A parabolic quantum dot with Dresselhaus coupling

An electron in the continuum plane has H = ½π² + ½r² + 0.75(σ_xπ_x − σ_yπ_y), with π = p, Pauli matrices σ and ħ = m = e = 1. Enclose E, the second level with J = L_z − σ_z/2 = 1/2.

Bounds, including intermediate ones, are rounded outwards (lower ones down, upper ones up). Relative gaps and percentages come from the printed numbers.

With n₊ and n₋ circular quanta, L_z = n₊ − n₋ and the energy is 1 + n₊ + n₋. The coupling raises n₊ while turning ↓ to ↑, with the squared element 0.5625(n₊ + 1), and raises n₋ while turning ↑ to ↓, with 0.5625(n₋ + 1). The sector is a chain with energies aᵢ and bonds bᵢ from i to i + 1:
i | n₊, n₋, spin | aᵢ | bᵢ²
0 | 0, 0, ↓ | 1 | 0.5625
1 | 1, 0, ↑ | 2 | 0.5625
2 | 1, 1, ↓ | 3 | 1.125
3 | 2, 1, ↑ | 4 | 1.125
4 | 2, 2, ↓ | 5 | 1.6875
5 | 3, 2, ↑ | 6 | 1.6875
6 | 3, 3, ↓ | 7 | 2.25
7 | 4, 3, ↑ | 8 | 2.25
8 | 4, 4, ↓ | 9 | 2.8125
9 | 5, 4, ↑ | 10 | 2.8125

Cutting the chain gives upper bounds. For lower bounds, Cauchy–Schwarz trades each bond b of the tail for shifts −w and −b²/w of its two sites. If the tail then stays above ε, there are at most as many levels below ε as negative pivots dᵢ = aᵢ − ε − bᵢ²/dᵢ₊₁.

Keep 4 sites, with w alternating between 0.41 and 0.45 from b₃ on. Site 4 becomes 5 − 0.45 − 1.125/0.41 ≥ 1.806, and site 5 becomes 6 − 0.41 − 1.6875/0.45 ≥ 1.840. Every two sites these rise by 0.63 and 0.75. At ε = 1.780:
  d₃ = 2.22 − 0.41 ≈ 1.81
  d₂ = 1.22 − 1.125/1.81 ≈ 0.598453
  d₁ = 0.22 − 0.5625/0.598453 ≈ −0.71992
  d₀ = −0.78 + 0.5625/0.71992 ≈ 0.0013
With one negative pivot, E ≥ 1.780. The plain cut at ε = 1.826 has
  d₃ = 2.174
  d₂ = 1.174 − 1.125/2.174 ≈ 0.6565
  d₁ = 0.174 − 0.5625/0.6565 ≈ −0.6828
  d₀ = −0.826 + 0.5625/0.6828 ≈ −0.0022
With two negative pivots, E ≤ 1.826.

Keep 8 sites, with w alternating between 0.33 and 0.36 from b₇ on. Site 8 becomes 9 − 0.36 − 2.25/0.33 ≥ 1.8218181, and site 9 becomes 10 − 0.33 − 2.8125/0.36 ≥ 1.8575000. Every two sites these rise by 0.30 and 0.44. At ε = 1.7810713:
  d₇ = 6.2189287 − 0.33 ≈ 5.888929
  d₆ = 5.2189287 − 2.25/5.888929 ≈ 4.8368558
  d₅ = 4.2189287 − 1.6875/4.8368558 ≈ 3.87004503
  d₄ = 3.2189287 − 1.6875/3.87004503 ≈ 2.78288726
  d₃ = 2.2189287 − 1.125/2.78288726 ≈ 1.814672295
  d₂ = 1.2189287 − 1.125/1.814672295 ≈ 0.598982056
  d₁ = 0.2189287 − 0.5625/0.598982056 ≈ −0.72016454
  d₀ = −0.7810713 + 0.5625/0.72016454 ≈ 0.00000020
With one negative pivot, E ≥ 1.7810713. The plain cut at ε = 1.7810745 has
  d₇ = 6.2189255
  d₆ = 5.2189255 − 2.25/6.218926 ≈ 4.8571267
  d₅ = 4.2189255 − 1.6875/4.8571267 ≈ 3.87149787
  d₄ = 3.2189255 − 1.6875/3.87149787 ≈ 2.783047693
  d₃ = 2.2189255 − 1.125/2.783047693 ≈ 1.814692399
  d₂ = 1.2189255 − 1.125/1.814692399 ≈ 0.598985724
  d₁ = 0.2189255 − 0.5625/0.598985724 ≈ −0.72016199
  d₀ = −0.7810745 + 0.5625/0.72016199 ≈ −0.00000023
With two negative pivots, E ≤ 1.7810745.

In exact arithmetic, with gaps relative to the oscillator energy 1:
sites | first w | lower | upper | relative gap | seconds
2 | 0.95 | 1.61 | 2.41 | 0.80 | 0.03
3 | 0.63 | 1.77 | 2.01 | 0.24 | 0.04
4 | 0.41 | 1.780 | 1.826 | 0.046 | 0.05
5 | 0.44 | 1.7809 | 1.7881 | 0.0072 | 0.04
6 | 0.35 | 1.78106 | 1.78175 | 6.9e-4 | 0.04
8 | 0.33 | 1.7810713 | 1.7810745 | 3.2e-6 | 0.05
10 | 0.32 | 1.7810713667 | 1.7810713734 | 6.7e-9 | 0.04

The eigenstate's weights on sites 0 to 7 are about 0.2242, 0.2432, 0.3812, 0.1302, 0.0189, 0.0021, 1.5e-4 and 1.0e-5 (uncertified). They give ⟨σ_z⟩ ≈ −0.249. Second-order perturbation theory from site 1 gives 2 + 0.5625/1 − 0.5625/1 ≈ 2.000, which is above the best upper bound by 22% of 1.

The lowest level at six values of J:
J | without the coupling | lower | upper
3/2 | 2 | 1.25058 | 1.25059
1/2 | 1 | 0.53206 | 0.53207
−1/2 | 1 | 0.53206 | 0.53207
−3/2 | 2 | 1.25058 | 1.25059
−5/2 | 3 | 2.02740 | 2.02741
−7/2 | 4 | 2.83638 | 2.83639